Temple and Schur bounds for Ni₂Cu₂ as a butterfly

Sites 1, 2 are Ni²⁺ (s = 1); sites 3, 4 are Cu²⁺ (s = 1/2). H = Σ J Sᵢ·Sⱼ over 5 bonds (model values, cm⁻¹):
J = 80 on 2–3
J = 60 on 1–3, 1–4, 2–4
J = 24 on 1–2
Bound E(S), the lowest energy of total spin S, and find the ground state's spin.

Bounds are rounded outwards (lower ones down, upper ones up), and the squared elements w and the terms of Schur's sum are rounded up. Errors and differences come from the printed numbers.

With S(…) summing spins, H is H₀ = 24 S₁·S₂ + 60 S(1,2)·S(3,4) plus V = 20 S₂·S₃. If S(1,2) and S(3,4) have spins a and b, H₀ has Kambe's levels ε = −18 a(a+1) − 30 b(b+1) + 30 S(S+1) − 48. Also 20 S₂·S₃ ≥ −20×(1/2)×(1 + 1) = −20.

By Weyl, a sector's nth level is at least its nth ε − 20; ρ is this bound for n = 2. Its first Kambe state has ⟨H⟩ = η ≥ E, where each bond of V adds J × projection factors × the dot product of the groups it joins. V's squared elements w to other states follow from 6j symbols, and only nonzero ones are listed. Temple gives E ≥ η − Σw/(ρ − η) if η < ρ. The Schur complement gives E ≥ L if L < ρ and Σ w/(ε − 20 − L) ≤ η − L.

S = 1, 4 multiplets: (a, b) = (2, 1) at ε = −156, (1, 1) at −84, (0, 1) at −48, (1, 0) at −24.
  η = −156 + 20×(1/2)×(1/2)×(−3) = −171, and ρ = −104.
  To (1, 1) at −84: w = 20²×5/48 < 41.67
  To (1, 0) at −24: w = 20²×5/24 < 83.34
  Temple: E ≥ −171 − 125.01/67 ≥ −172.87.
  Schur: L = −172.27 works, as 41.67/68.27 + 83.34/128.27 ≤ 0.611 + 0.65 = 1.261 ≤ 1.27.

S = 0, 2 multiplets: (a, b) = (1, 1) at ε = −144, (0, 0) at −48.
  η = −144 + 20×(1/2)×(1/2)×(−2) = −154, and ρ = −68.
  To (0, 0) at −48: w = 20²×1/2 = 200
  Temple: E ≥ −154 − 200/86 ≥ −156.33.
  Schur: L = −156.27 works, as 200/88.27 ≤ 2.266 ≤ 2.27.

Diagonalization certifies −172.003 ≤ E(1) ≤ −172.002. Errors from that upper end, relative to η − E ≈ −171 + 172.002 = 1.002, with Schur and Ritz keeping the lowest Kambe states exactly:
  Weyl: ≥ −176 (399%)
  Temple: ≥ −172.87 (87%)
  1 state: ≥ −172.27 (27%), ≤ −171 (100%)
  2 states: ≥ −172.086 (8.4%), ≤ −171.50 (50%)
  3 states: ≥ −172.080 (7.8%), ≤ −171.51 (49%)
Second-order perturbation theory, −171 − 41.67/72 − 83.34/132 ≈ −172.21, is too low by 21% of η − E.

For other spins Weyl gives E(2) ≥ −56 from (2, 1), E(3) ≥ 124 from (2, 1). So S = 1 is lowest, by between −156.27 + 172.002 = 15.732 and −154 + 172.003 = 18.003 cm⁻¹.